At which order in the interaction does each density-matrix bound fail? H₃GeCl with Ge–H at 3.1 Å, (8e, 8o)

The model geometry is C3v, with these bond lengths in Å: Ge–Cl 2.16; each Ge–H 1.53. Angle: H1–Ge–H2 111°. From there Ge–H1, Ge–H2 and Ge–H3 are set to 3.1 Å, the pieces moving rigidly. H is the Coulomb Hamiltonian of 8 electrons in the 8 active orbitals of a ¹A′ CASSCF/cc-pVDZ solution, with 22 inner orbitals (16 a′, 6 a″) kept full. The orbitals listed are the canonical Hartree–Fock orbitals of this H. This finite model is defined by its integrals in double precision, and its lower bounds say nothing about the continuum.

Orbitals (Cs labels; main atomic weights):
1 (a′): σ(Ge–Cl); Ge 4s 51%, Cl 3p 44%
2 (a′): mixed; Ge 4s 37%, Cl 3p 29%, Ge 4p 25%
3 (a′): σ(Ge–H1); H1 1s 49%, Ge 4p 25%
4 (a″): σ(Ge–H2, Ge–H3); H2/H3 1s 73%, Ge 4p 25%
5 (a′): σ*(Ge–H); H 1s 92%
6 (a′): σ*(Ge–H1); Ge 4p 70%, H1 1s 18%
7 (a″): σ*(Ge–H2, Ge–H3); Ge 4p 70%, H2/H3 1s 26%
8 (a′): σ*(Ge–Cl); Ge 4p 62%, Cl 3p 19%

The determinant Φ with occupations |22220000⟩ lies at −2536.1157 hartree. E is H's lowest singlet eigenvalue, in millihartree (mEh) from there, and −E will be called the correlation energy. Now let F be Φ's Fock operator and H(λ) = F + λ(H − F), with integrals again in double precision. E(λ) is its lowest singlet eigenvalue minus ⟨Φ|H(λ)|Φ⟩. How do the lower bounds on E(λ)/λ² depend on λ?

Energy bounds are rounded outwards (lower ones down, upper ones up). The gaps and percentages that follow come from the printed numbers.

⟨H⟩ is linear in the one- and two-electron density matrices (the moments), so its minimum under conditions that every state obeys is a lower bound, here certified in interval arithmetic. The minimizing moments are called the optimum. With annihilators a, occupations n = a†a and their total N, ⟨B†B⟩ ≥ 0 for any linear combination B of monomials aa (D), a†a† (Q) or a†a (G). For aaa (T1) or a†aa (T2), the three-electron terms cancel in ⟨B†B + BB†⟩ ≥ 0. The moments are spin-invariant, and obey the sum rules ⟨X(N − 8)⟩ = ⟨XS_z⟩ = 0 for X = 1 or a†a.

The orbital energies are −706, −475, −299, −299, −127, 21, 21, 252 mEh. As λ → 0, E/λ² tends to the MP2 energy. In it, moving electrons i,j → a,b gives −c(x² + y² − xy)/Δ, with the repulsion integrals x = (i,a|j,b) and y = (i,b|j,a), the rise Δ in orbital energies, and c = 1, 2 or 4 orderings of the indices. The largest terms are:
3,3 → 5,5: (3,5|3,5) = 116, so −116²/344 = −39.1
4,4 → 5,5: (4,5|4,5) = 116, so −116²/344 = −39.1
3,4 → 5,7: (3,5|4,7) = −42 and (3,7|4,5) = −42, so −4×(42² + 42² − 42×42)/492 = −14.3
4,4 → 7,7: (4,7|4,7) = 71, so −71²/640 = −7.9
3,3 → 6,6: (3,6|3,6) = 71, so −71²/640 = −7.9
4,4 → 5,6: (4,5|4,6) = −42, so −2×42²/492 = −7.2
3,3 → 5,6: (3,5|3,6) = 42, so −2×42²/492 = −7.2
From unrounded integrals, all terms add up to −153.94 (uncertified).

Bounds on E/λ², from above by the numerically exact full-CI state Ψ, with each gap as a share of that correlation energy. Pauli caps each spin orbital at one electron, and – was not solved. At λ = 2, the lowest state is no longer one that resembles Φ.
λ | weight of Φ | upper | D+Pauli | DQ | DG | DQG | DQG+T1 | DQG+T1+T2
1/32 | 0.99965 | −156.80 | −31524 (20005%) | −347.6 (122%) | −175.92 (12%) | −170.07 (8.5%) | −160.14 (2.1%) | –
1/16 | 0.99853 | −159.76 | −16241 (10066%) | −348.8 (118%) | −179.47 (12%) | −173.21 (8.4%) | −163.07 (2.1%) | –
1/8 | 0.9937 | −165.9876 | −8590 (5075%) | −351.9 (112%) | −187.4 (13%) | −180.03 (8.5%) | −169.36 (2.0%) | −165.9959 (0.0050%)
1/4 | 0.9705 | −179.7214 | −4741 (2538%) | −360.0 (100%) | −205.4 (14%) | −195.62 (8.8%) | −183.70 (2.2%) | −179.7647 (0.024%)
1/2 | 0.8463 | −212.026 | −2761 (1202%) | −384.0 (81%) | −247.4 (17%) | −231.29 (9.1%) | −217.36 (2.5%) | −212.323 (0.14%)
1 | 0.371 | −274.794 | −1677 (510%) | −673 (145%) | −307.0 (12%) | −289.51 (5.4%) | −279.76 (1.8%) | −275.659 (0.31%)
2 | 0.003 | −329.817 | −1056 (220%) | −791 (140%) | −341.34 (3.5%) | −337.05 (2.2%) | −330.516 (0.21%) | −330.053 (0.072%)
−1/2 | 0.9501 | −119.0846 | −5057 (4147%) | −376 (216%) | −136.25 (14%) | −132.04 (11%) | −124.58 (4.6%) | −119.2422 (0.13%)
−1 | 0.872 | −97.605 | −2858 (2828%) | −1282 (1213%) | −114.76 (18%) | −110.69 (13%) | −104.65 (7.2%) | −98.123 (0.53%)
seconds at λ = 1 | – | – | 0.3 | 0.5 | 0.6 | 0.8 | 1.6 | 11

If a gap in E goes as λᵖ, then doubling λ multiplies the gap in E/λ² by 2ᵖ⁻².
conditions | λ | p
D+Pauli | 1/32 to 1/16 | 2 + log₂(16081.24/31367.2) = 1.0
DQ | 1/32 to 1/16 | 2 + log₂(189.04/190.8) = 2.0
DG | 1/32 to 1/16 | 2 + log₂(19.71/19.12) = 2.0
DQG | 1/32 to 1/16 | 2 + log₂(13.45/13.27) = 2.0
DQG+T1 | 1/32 to 1/16 | 2 + log₂(3.31/3.34) = 2.0
DQG+T1+T2 | 1/8 to 1/4 | 2 + log₂(0.0433/0.0083) = 4.4
To judge by these couplings: D+Pauli fails already at first order; DQ, DG, DQG and DQG+T1 get the second-order (MP2) term wrong; DQG+T1+T2 has an error that falls much faster than λ².

An eigenvalue is the least value of a condition's mean square over B with coefficients of norm 1. These are uncertified, like the moments below (– if above −10⁻⁵).
λ | 1/8 | 1/4 | 1/2 | 1 | 2 | −1/2 | −1
G at the DQ optimum | −0.038 | −0.14 | −0.47 | −2.3 | −3.0 | −0.50 | −3.0
T1 at the DQG optimum | −0.00030 | −0.0015 | −0.0085 | −0.032 | −0.15 | −0.0038 | −0.010
T2 at the DQG optimum | −0.00048 | −0.0021 | −0.013 | −0.040 | −0.24 | −0.0068 | −0.017

At λ = 1/4, the DQ optimum violates G, for example on orbitals 6 [σ*(Ge–H1)] and 7 [σ*(Ge–H2, Ge–H3)]. Take B₁ = a†₇↓a₆↓ and B₂ = a†₆↑a₇↑.
rounded mean of | Ψ | DQ
B₁†B₁ = n₆↓(1−n₇↓) = n₆↓ − n₆↓n₇↓ | 0.003 | 0.000
B₂†B₂ = (1−n₆↑)n₇↑ = n₇↑ − n₆↑n₇↑ | 0.003 | 0.000
B₁†B₂ = a†₆↓a₇↓a†₆↑a₇↑ = a†₆↑a†₆↓a₇↓a₇↑ | 0.001 | 0.007
In the last column B₁ has a mean square of about zero, which by Cauchy–Schwarz leaves no room for such a cross term. For B = B₁ − B₂, ⟨B†B⟩ = 0.000 + 0.000 − 2×0.007 = −0.014, against 0.004 in Ψ.

At λ = 1/4, the DQG optimum violates T1, for example on orbitals 3 [σ(Ge–H1)], 4 [σ(Ge–H2, Ge–H3)] and 5 [σ*(Ge–H)]. For B = a₅↓a₄↑a₃↑ (braces are anticommutators), {B†, B} = n₃↑n₄↑n₅↓ + (1−n₃↑)(1−n₄↑)(1−n₅↓) = 1 − n₃↑ − n₄↑ − n₅↓ + n₃↑n₄↑ + n₃↑n₅↓ + n₄↑n₅↓ has the mean 0.0004 in Ψ, but −0.0007 in that optimum.

At λ = 1/4, the DQG optimum violates T2, for example on orbitals 2 [mixed] and 5 [σ*(Ge–H)]. For B = a†₂↓a₅↑a₂↑, {B†, B} = n₂↑(1−n₂↓)n₅↑ + (1−n₂↑)n₂↓(1−n₅↑) = n₂↓ − n₂↑n₂↓ + n₂↑n₅↑ − n₂↓n₅↑ has the mean 0.00024 in Ψ, but −0.00016 in that optimum.

At λ = 2, the DQ optimum violates G, for example on orbitals 1 [σ(Ge–Cl)], 2 [mixed], 5 [σ*(Ge–H)] and 8 [σ*(Ge–Cl)]. Take B₁ = a†₁↑a₅↑ and B₂ = a†₈↑a₂↑.
rounded mean of | Ψ | DQ
B₁†B₁ = (1−n₁↑)n₅↑ = n₅↑ − n₁↑n₅↑ | 0.188 | 0.204
B₂†B₂ = n₂↑(1−n₈↑) = n₂↑ − n₂↑n₈↑ | 0.455 | 0.204
B₁†B₂ = a†₅↑a₁↑a†₈↑a₂↑ = a†₅↑a†₈↑a₂↑a₁↑ | 0.031 | −1.132
In the last column the cross term's size exceeds the Cauchy–Schwarz limit √(0.204×0.204) = 0.204. For B = B₁ + B₂, ⟨B†B⟩ = 0.204 + 0.204 − 2×1.132 = −1.856, against 0.705 in Ψ.

At λ = −1, the DG optimum violates Q, for example on orbitals 3 [σ(Ge–H1)], 4 [σ(Ge–H2, Ge–H3)] and 5 [σ*(Ge–H)]. Take B₁ = a†₅↑a†₅↓, B₂ = a†₃↑a†₃↓ and B₃ = a†₄↑a†₄↓.
rounded mean of | Ψ | DG
B₁†B₁ = (1−n₅↑)(1−n₅↓) = 1 − n₅↑ − n₅↓ + n₅↑n₅↓ | 0.899 | 0.903
B₂†B₂ = (1−n₃↑)(1−n₃↓) = 1 − n₃↑ − n₃↓ + n₃↑n₃↓ | 0.054 | 0.057
B₃†B₃ = (1−n₄↑)(1−n₄↓) = 1 − n₄↑ − n₄↓ + n₄↑n₄↓ | 0.054 | 0.057
B₁†B₂ = a₅↓a₅↑a†₃↑a†₃↓ = a†₃↑a†₃↓a₅↓a₅↑ | 0.192 | 0.206
B₁†B₃ = a₅↓a₅↑a†₄↑a†₄↓ = a†₄↑a†₄↓a₅↓a₅↑ | 0.192 | 0.206
B₂†B₃ = a₃↓a₃↑a†₄↑a†₄↓ = a†₄↑a†₄↓a₃↓a₃↑ | 0.044 | 0.025
For B = B₁ − 2B₂ − 2B₃, the last column gives ⟨B†B⟩ = 0.903 + 4×0.057 + 4×0.057 − 4×0.206 − 4×0.206 + 8×0.025 = −0.089, against 0.147 in Ψ.

The DQ gap is 12 times the DG gap with repulsion (λ = 1), and 69 times it with attraction (λ = −1).